Bounds on the lowest ²A₁ and ⁴B₂ levels of He₃H⁴⁺ (triangle with a tail, R = 1.25 bohr)

Three electrons move in the continuum around fixed nuclei: He(1), He(2) and H form an equilateral triangle of side R, and He(3) is a distance R beyond H, on the line from the triangle's centre, where R = 1.25. In atomic units Ĥ = h₁ + h₂ + h₃ + 1/r₁₂ + 1/r₁₃ + 1/r₂₃, with h = −∇²/2 − 2/r_He(1) − 2/r_He(2) − 1/r_H − 2/r_He(3). Energies omit the nuclear repulsion, 3·2/1.25 + 4/1.25 + 2·4/2.415 ≈ 11.313. The point group is C2v, with He(1) at (0, 0.63, −0.82), He(2) at (0, −0.63, −0.82), H at (0, 0, 0.26) and He(3) at (0, 0, 1.51). In each of the sectors ²A₁ (totally symmetric) and ⁴B₂ (transforming like y), the levels are E₀ ≤ E₁ ≤ …, with each multiplet counted once. Enclose E₀.

Bounds are rounded outwards (lower ones and ρ down, upper ones up). Percentage gaps come from the printed numbers.

The simplest bound unites the centres. With the hydrogen-like g_A = −∇²/2 − 7/r_A, h = (2/7)g_He(1) + (2/7)g_He(2) + (1/7)g_H + (2/7)g_He(3), so dropping the repulsion and filling each g's shells gives at least −55.125 for doublets (1s² 2s) and −36.75 for quartets (1s 2s 2p). The states of h below −1.16 are counted by the eigenvalues above 1 of its Birman–Schwinger kernel. Expanding that in 2024 Sturmians, with a bound on the rest, shows that eigenvalue number 29 is at most 0.983, so there are only 28: 12×a₁ + 7×b₂ + 6×b₁ + 3×a₂. Gaussian orbitals |i⟩ approximate those, and 4×a₁ + 3×b₂ + b₁ + a₂ more allow for correlation. Bounds on their residuals prove h ≥ Σ eᵢ|i⟩⟨i| − 1.16(1 − P), where P projects on all 37. These are the main ones used below, with their radius about the centre of charge, their mean inverse distance from each kind of centre (which shows where they sit) and their e:

orbital | √⟨r²⟩ | ⟨1/r_He(1)⟩ | ⟨1/r_H⟩ | ⟨1/r_He(3)⟩ | e
1a₁ | 1.06 | 1.43 | 1.06 | 0.50 | −5.797
2a₁ | 1.44 | 0.60 | 1.04 | 1.69 | −4.633
1b₂ | 1.29 | 1.50 | 0.78 | 0.43 | −4.363
3a₁ | 1.47 | 0.76 | 1.19 | 1.12 | −3.452
1b₁ | 1.5 | 0.74 | 0.78 | 0.50 | −3.180
2b₂ | 1.8 | 0.60 | 0.72 | 0.68 | −2.647
4a₁ | 2.1 | 0.62 | 0.59 | 0.45 | −2.545
1a₂ | 2.1 | 0.57 | 0.54 | 0.41 | −2.114

Without repulsion a configuration has its bare energy, the sum of its e. Bazley's projection restores part of the repulsion: by Cauchy–Schwarz, 1/r₁₂ is at least the operator that is (Q r₁₂ Q)⁻¹ on a set Q of orbital pairs and 0 elsewhere. One use of it is to split Ĥ into pairs, as half the sum of hᵢ + hⱼ + 2/rᵢⱼ. Each term is then above −9.415 (³A₁) as a triplet and −9.762 (¹A₁) as a singlet. That gives (3/4)(−9.415 − 9.762) ≥ −14.383 for doublets, which have on average 3/2 pairs of each kind, and (3/2)(−9.415) ≥ −14.123 for quartets, whose three pairs are all triplets. With the three projected repulsions kept together, a state with an electron outside P is only known to lie above the other two electrons' bound plus that electron's −1.16. That is a ceiling on the bounds, at −10.602 − 1.16 = −11.762 for doublets and −9.908 − 1.16 = −11.068 for quartets. With all pairs in Q, the sectors with the lowest bounds are:

sector | lowest configuration | bare | configurations | E₀ ≥
²A₁ | (1a₁)² 2a₁ | −5.797 − 5.797 − 4.633 = −16.227 | 4560 | −14.141
²B₂ | (1a₁)² 1b₂ | −5.797 − 5.797 − 4.363 = −15.957 | 4436 | −13.431
²B₁ | (1a₁)² 1b₁ | −5.797 − 5.797 − 3.180 = −14.774 | 3996 | −12.552
²A₂ | (1a₁)² 1a₂ | −5.797 − 5.797 − 2.114 = −13.708 | 3880 | −11.783
⁴B₂ | 1a₁ 2a₁ 1b₂ | −5.797 − 4.633 − 4.363 = −14.793 | 2038 | −13.079
⁴A₁ | 1a₁ 2a₁ 3a₁ | −5.797 − 4.633 − 3.452 = −13.882 | 1992 | −12.167
⁴B₁ | 1a₁ 2a₁ 1b₁ | −5.797 − 4.633 − 3.180 = −13.610 | 1872 | −11.969
⁴A₂ | 1a₁ 1b₂ 1b₁ | −5.797 − 4.363 − 3.180 = −13.340 | 1868 | −11.444

The next bare energies in ²A₁ are 1a₁ (2a₁)² at −15.063, (1a₁)² 3a₁ at −15.046 and 1a₁ (1b₂)² at −14.523. The next bare energies in ⁴B₂ are 1a₁ 1b₂ 3a₁ at −13.612, 1a₁ 2a₁ 2b₂ at −13.077 and 1a₁ 1b₂ 4a₁ at −12.705. With Q limited to pairs of the lowest orbitals (44 s in all), the ceiling and the first two levels' bounds are:

orbitals | ²A₁ ceiling | E₀ ≥ | E₁ ≥ | ⁴B₂ ceiling | E₀ ≥ | E₁ ≥
2 | −11.871 | −14.524 | −14.317 | −11.321 | −14.310 | −13.614
3 | −11.844 | −14.287 | −14.137 | −11.106 | −13.187 | −12.958
4 | −11.833 | −14.247 | −13.219 | −11.084 | −13.167 | −12.572
6 | −11.828 | −14.238 | −13.214 | −11.082 | −13.157 | −12.047
9 | −11.809 | −14.211 | −13.118 | −11.078 | −13.140 | −11.896
13 | −11.805 | −14.202 | −13.098 | −11.076 | −13.125 | −11.766
28 | −11.794 | −14.186 | −13.082 | −11.073 | −13.112 | −11.734
32 | −11.781 | −14.167 | −13.064 | −11.071 | −13.095 | −11.702
37 | −11.762 | −14.141 | −13.049 | −11.068 | −13.079 | −11.679

For a normalized ψ of K symmetrized correlated Gaussians, λ = ⟨Ĥ⟩ is an upper bound and r = (Ĥ − λ)ψ is the residual. If λ < ρ ≤ E₁, then (Ĥ − E₀)(Ĥ − ρ) ≥ 0, which gives Temple's E₀ ≥ λ − ‖r‖²/(ρ − λ). Even with half its kinetic energy, h is certified to stay above −8.3. So with T the electrons' kinetic energy and any s > 0, Ĥ + c ≥ (T + s)/2 for c = 24.9 + s/2. Dividing the product by Ĥ + c discounts the residual's short wavelengths, and gives the weighted bound E₀ ≥ λ − μ(ρ + c)/(ρ − λ) for a certified μ ≥ 2⟨r|(T + s)⁻¹|r⟩. Both norms are rounded up far enough to cover the rounding of λ.

²A₁ has ρ = −13.049, s = 5 and c = 27.4:

K | λ | ‖r‖² | μ | Temple's bound | weighted bound | seconds
4 | −13.876 | 10.9 | 0.242 | −27.1 | −18.076 | 0.2
8 | −13.977 | 9.08 | 0.130 | −23.77 | −15.988 | 0.5
16 | −14.024 | 6.16 | 0.0541 | −20.35 | −14.821 | 1.1
32 | −14.045 | 3.99 | 0.0207 | −18.06 | −14.344 | 3.8
64 | −14.0538 | 2.58 | 0.00703 | −16.63 | −14.1543 | 14
128 | −14.0565 | 1.33 | 0.00188 | −15.38 | −14.0833 | 56
256 | −14.05726 | 0.709 | 0.000507 | −14.761 | −14.06448 | 230

In the last row ρ − λ = 1.00826, so the weighted bound subtracts 0.000507·14.351/1.00826 ≤ 0.00722.

⁴B₂ has ρ = −11.679, s = 5 and c = 27.4:

K | λ | ‖r‖² | μ | Temple's bound | weighted bound | seconds
4 | −12.873 | 11.6 | 0.219 | −22.59 | −15.757 | 0.1
8 | −12.960 | 9.21 | 0.110 | −20.15 | −14.310 | 0.4
16 | −13.011 | 5.97 | 0.0432 | −17.50 | −13.521 | 1.1
32 | −13.028 | 3.55 | 0.0152 | −15.66 | −13.206 | 3.4
64 | −13.0347 | 2.38 | 0.00418 | −14.80 | −13.0832 | 15
128 | −13.0363 | 1.10 | 0.00107 | −13.847 | −13.0487 | 58
256 | −13.03669 | 0.562 | 0.000246 | −13.451 | −13.03954 | 230

In the last row ρ − λ = 1.35769, so the weighted bound subtracts 0.000246·15.721/1.35769 ≤ 0.00285.

Here are the lower bounds together. In brackets is each one's gap to the best upper bound, relative to the ionization energy (the ion's ground energy, from a separate trial function, less this level's upper bound: −10.542 + 14.057 = 3.515 for ²A₁) and the mean electron repulsion (1.662 for ⁴B₂).

method | ²A₁ | ⁴B₂
united centres | −55.125 (1168%) | −36.75 (1427%)
bare | −16.227 (62%) | −14.793 (106%)
pairs | −14.383 (9.3%) | −14.123 (65%)
Bazley, 37 orbitals | −14.141 (2.4%) | −13.079 (2.5%)
Temple | −14.761 (20%) | −13.451 (25%)
weighted | −14.06448 (0.21%) | −13.03954 (0.17%)
E₀ ∈ | [−14.06448, −14.05726] | [−13.03954, −13.03669]

⁴B₂ − ²A₁ is in [1.01772, 1.02779], and the first row whose bound on ⁴B₂ proves that order is "Bazley, 37 orbitals". Adding at least 11.312 for the centres puts ²A₁ above −2.753, at least 3.247 above separated ground-state He⁺ + He⁺ + He⁺ + H⁺ (−2 − 2 − 2 = −6). Adding at least 11.312 for the centres puts ⁴B₂ above −1.728, at least 4.272 above separated ground-state He⁺ + He⁺ + He⁺ + H⁺. The lowest doublet is ²A₁, as the same methods give ²B₂ ≥ −13.431, ²B₁ ≥ −12.552 and ²A₂ ≥ −11.783. The lowest quartet is ⁴B₂, as the same methods give ⁴A₁ ≥ −12.167, ⁴B₁ ≥ −11.969 and ⁴A₂ ≥ −11.444. The last trial functions have these means, which are not bounds (Σ runs over the electrons or their pairs, and equivalent centres are averaged):

state | kinetic energy | r₁₂ | Σ1/rᵢⱼ | Σ1/r_He(1) | Σ1/r_H | Σ1/r_He(3)
²A₁ | 5.836 | 1.91 | 2.002 | 3.316 | 2.903 | 2.864
⁴B₂ | 7.121 | 2.07 | 1.662 | 3.395 | 2.675 | 2.783